A ground-state mean from energy bounds: the XXZ model on a triangle

Each site has a spin ½ with Pauli matrices X, Y, Z, and a string is a product of these. Enclose ⟨O⟩ in any ground state, for
  (a) H = −X₁X₂ − Y₁Y₂ − X₁X₃ − Y₁Y₃ − X₂X₃ − Y₂Y₃ + Z₁Z₂ + Z₁Z₃ + Z₂Z₃
    O = Y₁Y₂ + Y₁Y₃ + Y₂Y₃
  (b) H = −X₁X₂ − Y₁Y₂ − X₁X₃ − Y₁Y₃ − X₂X₃ − Y₂Y₃ + Z₁Z₂ + Z₁Z₃ + Z₂Z₃
    O = −Z₁Z₂ − Z₁Z₃ − Z₂Z₃
  (c) H = −2X₁X₂ − 2Y₁Y₂ − 2X₁X₃ − 2Y₁Y₃ − 2X₂X₃ − 2Y₂Y₃ + Z₁Z₂ + Z₁Z₃ + Z₂Z₃
    O = −Z₁Z₃

Bounds are rounded outwards (lower ones down, upper ones up). Percentages come from the rounded numbers as printed.

(a) For an upper bound, take the state (unnormalized, with Z = 1 on ↑):
  |↑↓↓⟩ + |↓↑↓⟩ + |↓↓↑⟩ on sites 1, 2 and 3, with ⟨X₁X₂⟩ = ⟨X₁X₃⟩ = ⟨Y₁Y₂⟩ = ⟨Y₁Y₃⟩ = ⟨X₂X₃⟩ = ⟨Y₂Y₃⟩ = 2/3, ⟨Z₁Z₂⟩ = ⟨Z₁Z₃⟩ = ⟨Z₂Z₃⟩ = −1/3
This gives ⟨H⟩ = −2/3 − 2/3 − 2/3 − 2/3 − 2/3 − 2/3 − 1/3 − 1/3 − 1/3 = −5.

If K = H + λO has ⟨K⟩ ≥ L in every state, then in a ground state λ⟨O⟩ is at least L minus the trial energy.

For λ = 1/2, K = −X₁X₂ − (1/2)Y₁Y₂ − X₁X₃ − (1/2)Y₁Y₃ − X₂X₃ − (1/2)Y₂Y₃ + Z₁Z₂ + Z₁Z₃ + Z₂Z₃. On any set of mutually anticommuting strings P, Σ⟨P⟩² ≤ 1, because the operator Σ⟨P⟩P has the mean Σ⟨P⟩² and squares to that same number. These inequalities can be added with weights. The weighted sets
  1 × {Y₁Y₂, X₂X₃, Z₁Z₃}
  1 × {X₁X₂, Y₁Y₃, Z₂Z₃}
  1 × {X₁X₃, Y₂Y₃, Z₁Z₂}
add up to ⟨X₁X₂⟩² + ⟨Y₁Y₂⟩² + ⟨X₁X₃⟩² + ⟨Y₁Y₃⟩² + ⟨X₂X₃⟩² + ⟨Y₂Y₃⟩² + ⟨Z₁Z₂⟩² + ⟨Z₁Z₃⟩² + ⟨Z₂Z₃⟩² ≤ 3. By Cauchy–Schwarz, with each squared coupling divided by its coefficient in that sum,
  ⟨K⟩² ≤ 3·(1 + (1/4)/1 + 1 + (1/4)/1 + 1 + (1/4)/1 + 1 + 1 + 1) = 81/4,
so ⟨O⟩ ≥ (−√(81/4) + 5)/(1/2) ≥ 1.000.

For λ = −1, K = −X₁X₂ − 2Y₁Y₂ − X₁X₃ − 2Y₁Y₃ − X₂X₃ − 2Y₂Y₃ + Z₁Z₂ + Z₁Z₃ + Z₂Z₃. The weighted sets
  1 × {Y₁Y₂, X₂X₃, Z₁Z₃}
  1 × {X₁X₂, Y₁Y₃, Z₂Z₃}
  1 × {X₁X₃, Y₂Y₃, Z₁Z₂}
add up to ⟨X₁X₂⟩² + ⟨Y₁Y₂⟩² + ⟨X₁X₃⟩² + ⟨Y₁Y₃⟩² + ⟨X₂X₃⟩² + ⟨Y₂Y₃⟩² + ⟨Z₁Z₂⟩² + ⟨Z₁Z₃⟩² + ⟨Z₂Z₃⟩² ≤ 3. By Cauchy–Schwarz,
  ⟨K⟩² ≤ 3·(1 + 4 + 1 + 4 + 1 + 4 + 1 + 1 + 1) = 54,
so ⟨O⟩ ≤ (√54 − 5) ≤ 2.349.

Hence 1.000 ≤ ⟨O⟩ ≤ 2.349, which is 22% of [−3, 3]. Numerically (uncertified) ⟨O⟩ ≈ 2.000.

(b) For an upper bound, take the state:
  |↑↓↓⟩ + |↓↑↓⟩ + |↓↓↑⟩ on sites 1, 2 and 3, with ⟨X₁X₂⟩ = ⟨X₁X₃⟩ = ⟨Y₁Y₂⟩ = ⟨Y₁Y₃⟩ = ⟨X₂X₃⟩ = ⟨Y₂Y₃⟩ = 2/3, ⟨Z₁Z₂⟩ = ⟨Z₁Z₃⟩ = ⟨Z₂Z₃⟩ = −1/3
This gives ⟨H⟩ = −2/3 − 2/3 − 2/3 − 2/3 − 2/3 − 2/3 − 1/3 − 1/3 − 1/3 = −5.

For λ = 1/2, K = −X₁X₂ − Y₁Y₂ − X₁X₃ − Y₁Y₃ − X₂X₃ − Y₂Y₃ + (1/2)Z₁Z₂ + (1/2)Z₁Z₃ + (1/2)Z₂Z₃. The weighted sets
  1 × {Y₁Y₂, X₂X₃, Z₁Z₃}
  1 × {X₁X₂, Y₁Y₃, Z₂Z₃}
  1 × {X₁X₃, Y₂Y₃, Z₁Z₂}
add up to ⟨X₁X₂⟩² + ⟨Y₁Y₂⟩² + ⟨X₁X₃⟩² + ⟨Y₁Y₃⟩² + ⟨X₂X₃⟩² + ⟨Y₂Y₃⟩² + ⟨Z₁Z₂⟩² + ⟨Z₁Z₃⟩² + ⟨Z₂Z₃⟩² ≤ 3. By Cauchy–Schwarz,
  ⟨K⟩² ≤ 3·(1 + 1 + 1 + 1 + 1 + 1 + (1/4)/1 + (1/4)/1 + (1/4)/1) = 81/4,
so ⟨O⟩ ≥ (−√(81/4) + 5)/(1/2) ≥ 1.000.

For λ = −1, K = −X₁X₂ − Y₁Y₂ − X₁X₃ − Y₁Y₃ − X₂X₃ − Y₂Y₃ + 2Z₁Z₂ + 2Z₁Z₃ + 2Z₂Z₃. The weighted sets
  1 × {Y₁Y₂, X₂X₃, Z₁Z₃}
  1 × {X₁X₂, Y₁Y₃, Z₂Z₃}
  1 × {X₁X₃, Y₂Y₃, Z₁Z₂}
add up to ⟨X₁X₂⟩² + ⟨Y₁Y₂⟩² + ⟨X₁X₃⟩² + ⟨Y₁Y₃⟩² + ⟨X₂X₃⟩² + ⟨Y₂Y₃⟩² + ⟨Z₁Z₂⟩² + ⟨Z₁Z₃⟩² + ⟨Z₂Z₃⟩² ≤ 3. By Cauchy–Schwarz,
  ⟨K⟩² ≤ 3·(1 + 1 + 1 + 1 + 1 + 1 + 4 + 4 + 4) = 54,
so ⟨O⟩ ≤ (√54 − 5) ≤ 2.349.

Hence 1.000 ≤ ⟨O⟩ ≤ 2.349, which is 22% of [−3, 3]. Numerically ⟨O⟩ ≈ 1.000.

(c) For an upper bound, take the state:
  |↑↓↓⟩ + |↓↑↓⟩ + |↓↓↑⟩ on sites 1, 2 and 3, with ⟨X₁X₂⟩ = ⟨X₁X₃⟩ = ⟨Y₁Y₂⟩ = ⟨Y₁Y₃⟩ = ⟨X₂X₃⟩ = ⟨Y₂Y₃⟩ = 2/3, ⟨Z₁Z₂⟩ = ⟨Z₁Z₃⟩ = ⟨Z₂Z₃⟩ = −1/3
This gives ⟨H⟩ = −2·(2/3) − 2·(2/3) − 2·(2/3) − 2·(2/3) − 2·(2/3) − 2·(2/3) − 1/3 − 1/3 − 1/3 = −9.

For λ = 1/2, K = −2X₁X₂ − 2Y₁Y₂ − 2X₁X₃ − 2Y₁Y₃ − 2X₂X₃ − 2Y₂Y₃ + Z₁Z₂ + (1/2)Z₁Z₃ + Z₂Z₃. The weighted sets
  1 × {Y₁Y₂, X₂X₃, Z₁Z₃}
  1 × {X₁X₂, Y₁Y₃, Z₂Z₃}
  1 × {X₁X₃, Y₂Y₃, Z₁Z₂}
add up to ⟨X₁X₂⟩² + ⟨Y₁Y₂⟩² + ⟨X₁X₃⟩² + ⟨Y₁Y₃⟩² + ⟨X₂X₃⟩² + ⟨Y₂Y₃⟩² + ⟨Z₁Z₂⟩² + ⟨Z₁Z₃⟩² + ⟨Z₂Z₃⟩² ≤ 3. By Cauchy–Schwarz,
  ⟨K⟩² ≤ 3·(4 + 4 + 4 + 4 + 4 + 4 + 1 + (1/4)/1 + 1) = 315/4,
so ⟨O⟩ ≥ (−√(315/4) + 9)/(1/2) ≥ 0.251.

For λ = −1/2, K = −2X₁X₂ − 2Y₁Y₂ − 2X₁X₃ − 2Y₁Y₃ − 2X₂X₃ − 2Y₂Y₃ + Z₁Z₂ + (3/2)Z₁Z₃ + Z₂Z₃. The weighted sets
  1 × {Y₁Y₂, X₂X₃, Z₁Z₃}
  1 × {X₁X₂, Y₁Y₃, Z₂Z₃}
  1 × {X₁X₃, Y₂Y₃, Z₁Z₂}
add up to ⟨X₁X₂⟩² + ⟨Y₁Y₂⟩² + ⟨X₁X₃⟩² + ⟨Y₁Y₃⟩² + ⟨X₂X₃⟩² + ⟨Y₂Y₃⟩² + ⟨Z₁Z₂⟩² + ⟨Z₁Z₃⟩² + ⟨Z₂Z₃⟩² ≤ 3. By Cauchy–Schwarz,
  ⟨K⟩² ≤ 3·(4 + 4 + 4 + 4 + 4 + 4 + 1 + (9/4)/1 + 1) = 339/4,
so ⟨O⟩ ≤ (√(339/4) − 9)/(1/2) ≤ 0.412.

Hence 0.251 ≤ ⟨O⟩ ≤ 0.412, which is 8.1% of [−1, 1]. Numerically ⟨O⟩ ≈ 0.333.